Lattice gas on the maple-leaf lattice, with a hard core, V₂ and V₂′

The infinite maple-leaf lattice consists of the integer points (x, y) with x + 3y not divisible by 7, with metric R² = x² + xy + y². Each site has an occupation n = 0 or 1, and H = Σ V nᵢnⱼ, counting each pair once, with couplings labelled by symmetry class. No two particles may form a pair of class 1, 1′ or 1″.

class | R² | example | pairs per site
1 | 1 | (1,0) to (2,0) | 1
1′ | 1 | (1,0) to (0,1) | 1
1″ | 1 | (0,1) to (1,1) | 1/2
2 | 3 | (−1,0) to (0,1) | 1
2′ | 3 | (2,0) to (0,1) | 1

Bound the least energy per site E₀ at each density θ from 0 to close packing, for (V₂, V₂′) = (6, −5), (10, 7), (1, −1) and (−5, 1).

With spatial averages θ = ⟨n⟩ and P = ⟨nᵢnⱼ⟩, the energy per site is E = V₂P₂ + V₂′P₂′. An inequality that holds in every state of a small cluster can be averaged over all the cluster's symmetry images. That makes it a linear constraint on these moments in any configuration, periodic or not. Below, a, b, c, … are the values on a cluster's sites, in order, and brackets give the classes of their pairs. Coexisting domains of two structures attain the chord between their points (θ, E). Kanamori's method proves a chord to be E₀ by writing E minus the chord as a sum of nonnegative terms.

For (6, −5), E = 6P₂ − 5P₂′. A search of periodic cells suggests these structures, with moments (θ, P₂, P₂′):
I: the empty lattice; (0, 0, 0); E = 0
II: particles only at (0,−1), (2,0), (0,1), (3,1), (5,1), (0,4), with periods (6,−2), (2,4) (24-site cell); (1/4, 0, 1/4); E = −5/4
III: particles only at (2,−2), (4,−2), (−2,−1), (0,−1), (2,0), (−2,1), (0,1), (3,1), (−1,3), (2,3), (4,3), (0,4), with periods (7,0), (0,7) (42-site cell); (2/7, 0, 1/7); E = −5/7
IV: particles only where x − y ≡ 0 mod 3 (18-site cell); (1/3, 1/3, 1/3); E = 1/3

On the pair a (2,0), b (0,1) [in class 2′], L₁ = ⟨a(1−b)⟩ = θ − P₂′ ≥ 0.
Chord I–II is exact, as E + 5θ = 5L₁ + 6P₂ ≥ 0.
On the 5-site cluster a (2,0), b (0,1), c (1,1), d (2,1), e (0,2) [ac, ad, bc, be, cd, ce excluded; de in class 2; ab in 2′], L₂ = ⟨(1−b)(1−c)(1−d)(1−e) + b(1−a)(1−d)⟩ = 1 − 3θ + P₂ − P₂′ ≥ 0.
Chord II–III is exact, as E − (15θ − 5) = 5L₂ + P₂ ≥ 0.
On the rhombus a (1,0), b (2,0), c (0,1), d (1,1) [ab, ac, ad, bd, cd excluded; bc in 2′], the integer N = a+b+c+d has ⟨N⟩ = 4θ and ⟨N²⟩ = 4θ + 2P₂′, so (N−1)(N−2) ≥ 0 gives L₃ = 1 − 4θ + P₂′ ≥ 0.
Chord III–IV is exact, as E − (22θ − 7) = 6L₂ + L₃ ≥ 0.
Also 1/3 − θ = (1/3)L₁ + (1/3)L₃, so IV is close-packed.

So at chemical potential μ the ground state has θ = 1/4 for −5 < μ < 15 and θ = 2/7 for 15 < μ < 22. A linear program at fixed θ also bounds E₀, starting from the range that the one-site moment leaves each term alone (Fréchet's inequalities). The table gives its bound at the θ of II, III and IV as larger clusters are admitted, and the worst gap there, relative to |E| = 5/4 of II.

θ | 1/4 | 2/7 | 1/3 | gap
each term alone (Fréchet) | −5/4 | −10/7 | −5/3 | 160%
plus L on ≤ 4 sites | −5/4 | −10/7 | −5/3 | 160%
plus L on ≤ 5 sites | −5/4 | −5/7 | 1/3 | 0

For (10, 7), E = 10P₂ + 7P₂′. The candidates are:
I: θ = 0, E = 0
V: particles only at (0,−1), (2,−1), (0,1), (2,1), (0,3), (0,5), with periods (6,−2), (2,4) (24-site cell); (1/4, 0, 0); E = 0
III: θ = 2/7, E = 1
IV: θ = 1/3, E = 17/3

Chord I–V is exact, as E = 10P₂ + 7P₂′ ≥ 0.
Chord V–III is exact, as E − (28θ − 7) = 7L₃ + 10P₂ ≥ 0.
Chord III–IV is exact, as E − (98θ − 27) = 10L₂ + 17L₃ ≥ 0.
So θ = 1/4 for 0 < μ < 28 and θ = 2/7 for 28 < μ < 98. At θ = 1/3 the linear program's bound, with Fréchet's inequalities always kept, drops from 17/3 to 7/3 without L₂ and 0 without L₃. No other single L matters there.

For (1, −1), E = P₂ − P₂′. The candidates are:
I: θ = 0, E = 0
II: θ = 1/4, E = −1/4
IV: θ = 1/3, E = 0

Chord I–II is exact, as E + θ = L₁ + P₂ ≥ 0.
Chord II–IV is exact, as E − (3θ − 1) = L₂ ≥ 0.
So θ = 1/4 for −1 < μ < 3.

For (−5, 1), E = −5P₂ + P₂′. The candidates are:
I: θ = 0, E = 0
VI: particles only where x − 4y ≡ 3, 6, 12 mod 21 (18-site cell); (1/6, 1/6, 0); E = −5/6
IV: θ = 1/3, E = −4/3

On (−1,0), (0,1) [in class 2], L₄ = ⟨b(1−a)⟩ = θ − P₂ ≥ 0.
Chord I–VI is exact, as E + 5θ = 5L₄ + P₂′ ≥ 0.
On (0,1), (2,1), (0,2) [ac excluded; bc in 2; ab in a further class 3′, with R² = 4], (a−b+c)(a−b+c−1) ≥ 0 gives θ − P₂ − P₃′ ≥ 0. On a (2,−1), b (1,0), c (2,0), d (0,1), e (1,1), f (2,1) [ab, ac, bc, bd, be, ce, cf, de, ef excluded; ae, bf, cd in 2′; ad, af, df in 3′], N = a+b+c+d+e+f has ⟨N⟩ = 6θ and ⟨N²⟩ = 6θ + 6P₂′ + 6P₃′, so (N−1)(N−2) ≥ 0 gives 1 − 6θ + 3P₂′ + 3P₃′ ≥ 0. Adding these two with weights 3 and 1 cancels P₃′ and leaves L₅ = 1 − 3θ − 3P₂ + 3P₂′ ≥ 0.
Chord VI–IV is exact, as E − (−3θ − 1/3) = 4L₄ + (1/3)L₅ ≥ 0.
So θ = 1/6 for −5 < μ < −3.

The searches whose results were kept took 0.07 s, with candidate clusters and inequalities already listed.